Heat-bath dynamics of the Widom–Rowlinson chain

Each site of an infinite chain has a spin +, 0 or −. There may be no bond +− or −+. A configuration's weight has a factor 4 for each spin 0 and 2 for each spin +. At rate 1 each site is redrawn given all the others. Bound the generator's gap Δ in equilibrium.

All bounds are rounded outwards (lower ones down, upper ones up). The percentage width comes from the printed bounds, as does the percentage after “at least”, which is rounded down.

Minus the generator is H = Σhᵢ, with projectors hᵢ = 1 − (conditional average over site i). In each context, with a dot for that site, the odds of +:0:− are
1:2:0 in +·+ +·0 0·+
2:4:1 in 0·0
0:4:1 in 0·− −·0 −·−
Elsewhere its value is forced.
The moves connect all fillings of 2 or more sites, so only constants are invariant.

Path coupling gives Δ ≥ κ if a one-site difference between two copies always heals faster, by κ, than it spreads. The same update rule extends to forbidden configurations, so the copies may pass through those. The difference heals at rate 1, and spreads at the total variation by which it shifts a neighbour's law. When the site beyond is +, 0, −, that is:
difference | either side | worst total
+/0 | 0, 1/7, 1/5 | 2/5
+/− | 1/3, 1/3, 1/5 | 2/3
0/− | 1/3, 2/7, 0 | 2/3
So κ = 1 − 2/3 = 1/3.

On 2 free sites (in parentheses) between fixed ones, the slowest blocks of H are
+(+0,00,0−)− (and 1 more with this spectrum): [[10,−10,0], [−5,8,−3], [0,−12,12]]/15, characteristic polynomial x(15x² − 30x + 14), eigenvalues 0, (15 − √15)/15, (15 + √15)/15
0(++,+0,0+,00,0−,−0,−−)0: [[140,−70,−70,0,0,0,0], [−35,110,0,−60,0,−15,0], [−35,0,110,−60,−15,0,0], [0,−30,−30,90,−15,−15,0], [0,0,−30,−60,111,0,−21], [0,−30,0,−60,0,111,−21], [0,0,0,0,−84,−84,168]]/105, characteristic polynomial x(x − 2)²(105x² − 199x + 90)(105x² − 221x + 112), eigenvalues 0, 0.746, 0.850, 1.15, 1.25, …
0(+0,00,0−,−0,−−)− (and 1 more with this spectrum): [[25,−20,0,−5,0], [−10,22,−7,−5,0], [0,−28,35,0,−7], [−10,−20,0,37,−7], [0,0,−28,−28,56]]/35, characteristic polynomial x(x − 1)(x − 2)(35x² − 70x + 33), eigenvalues 0, (35 − √70)/35, 1, (35 + √70)/35, 2

A short certificate, checked exactly, is M = {h₁,h₂} + ΣᵢΣ_P aᵢ(P) Pᵢ ≥ 0, where h = ΣP, with one projector P for each context:
context | a₁, a₂ | 1 − Σa
+·+, 0·−, −·− | 0.2, 0.32 | 0.48
+·0, 0·0 | 0.25, 0.27 | 0.48
0·+ | 0.29, 0.23 | 0.48
−·0 | 0.3, 0.22 | 0.48
The anticommutators have total weight 1 at distance 1, as in H², and farther terms commute and have products ≥ 0. So the translates of M add up to at most H² − 0.48H, and Δ ≥ 0.48.

The transfer matrix on +, 0, − is [[2,4,0], [2,4,1], [0,4,1]]. From x³ − 7x² + 2x + 8 = 0 its top eigenvalue is 6.503, with left vector (1, 2.252, 0.4091) and right (1, 1.126, 0.8183). Unrounded, these give P(++) = 0.0795, P(+0) = 0.179, P(0+) = 0.179, P(00) = 0.403, P(0−) = 0.0732, P(−0) = 0.0732, P(−−) = 0.0133, which add up to 1 before rounding.

Upper bounds. A test function Σₓe^(ikx)uₓ gives Δ ≤ f/S, its Dirichlet form over its variance, per site. Below, [w] is 1 where the string w occurs and 0 elsewhere. For u = spin at k = 0, f sums probability × rate × |change|² over one direction of each move that contributes: +(0→+)+ 0.0489 × 1/3 × 1; +(0→+)0 0.110 × 1/3 × 1; 0(0→+)+ 0.110 × 1/3 × 1; 0(0→+)0 0.248 × 2/7 × 1; 0(−→+)0 0.0620 × 2/7 × 4; 0(−→0)0 0.0620 × 4/7 × 1; 0(−→0)− 0.0113 × 4/5 × 1; −(−→0) 0.0133 × 4/5 × 1. S is the Fourier sum of the covariances at all distances, and both come from unrounded values. The best few distinct bounds from each length of string, with k the best multiple of π/2 or π/3 for each u:
u | mean | covariance at distance 0, 1, … | k | S | f | Δ ≤
spin | 0.172 | 0.315, 0.0632, 0.0140 | 0 | 0.477 | 0.286 | 0.600
[0] | 0.655 | 0.226, −0.0262, 0.00457 | π | 0.2885 | 0.2155 | 0.747
[−] | 0.0865 | 0.0790, 0.00582, 0.00274 | 0 | 0.0972 | 0.0728 | 0.749
[0] − [−] | 0.569 | 0.418, −0.0535, 0.00808 | π | 0.5437 | 0.3984 | 0.733
[+0] | 0.179 | 0.147, −0.0320, 0.00183 | π | 0.216 | 0.252 | 1.17
[0−] | 0.0732 | 0.0679, −0.00536, 0.00156 | 0 | 0.06028 | 0.05474 | 0.909
[0+0] | 0.124 | 0.109, −0.0154, 0.00808 | π | 0.158 | 0.178 | 1.13
[0−0] | 0.0620 | 0.0581, −0.00384, 0.00202 | π | 0.0704 | 0.0735 | 1.05
Optimizing u on 2, 3, 4, 5, 6 sites (4, 10, 24, 58, 140 parameters, 0.2 s) gives Δ ≤ 0.5869, 0.582686, 0.582642, 0.582638, 0.582638 at k = 0.

Lower bounds. Let εₘ be the least nonzero level of m consecutive terms with the worst fixed boundary. Terms more than 1 apart commute, so their products are ≥ 0, and ‖h‖ ≤ 1. Squaring the block and adding its translates, as Knabe did, then gives Δ ≥ (mεₘ − 1)/(m − 1). Gosset and Mozgunov's weights j(m + 1 − j) on the terms give (35/32)(ε₅ − 1/7) at m = 5. More flexibly, a semidefinite program makes Σᵢⱼhᵢhⱼ/(m − |i − j|) − γΣhᵢ/m + Y⊗1 − 1⊗Y ≥ 0 on the block, where Y acts on the excited states of m − 1 terms, within each class of strings that they connect. Over all translates Y cancels and only distant products are missing, so H² ≥ γH and Δ ≥ γ.
m | largest matrix | εₘ ≥ | that boundary | Knabe | Gosset–Mozgunov | unknowns in Y | γ | seconds
2 | 7 | 0.7418 | +…− | 0.4836 | 0.4836 | 9 | 0.491 | 0.06
3 | 17 | 0.6741 | 0…0 | 0.511 | 0.519 | 79 | 0.5790 | 0.08
4 | 41 | 0.6431 | 0…0 | 0.524 | 0.5275 | 528 | 0.58234 | 0.2
5 | 99 | 0.6258 | 0…0 | 0.532 | 0.528 | 3244 | 0.582600 | 7
6 | 239 | 0.6151 | 0…0 | 0.538 | 0.526 | – | not run | 0.1

What mattered at m = 4. Each version of that inequality is limited by a worst block state (uncertified), whose products at distance 0, 1, … add up to about the best γ, in units of its energy. With Y = 0 it has 15, 35, 35, 15% of its energy on successive terms, whereas Y forces equal shares.
version | % of its energy in the leading contexts | products by distance | γ
Y = 0 | 0·0: 70, +·0: 8, 0·+: 8, 0·−: 5, the rest: 9 | 1.000, −0.480, 0.009, ≈0 | 0.528
no products beyond distance 1 | 0·0: 68, +·0: 8, 0·+: 8, 0·−: 6, the rest: 10 | 1.000, −0.458 | 0.542
full | 0·0: 68, +·0: 8, 0·+: 8, 0·−: 6, the rest: 10 | 1.000, −0.428, 0.010, 0.0001 | 0.58234

So 0.582600 ≤ Δ ≤ 0.582638, a width of 0.0065% of the upper bound. The level ε₆ exceeds Δ by at least 5.5%.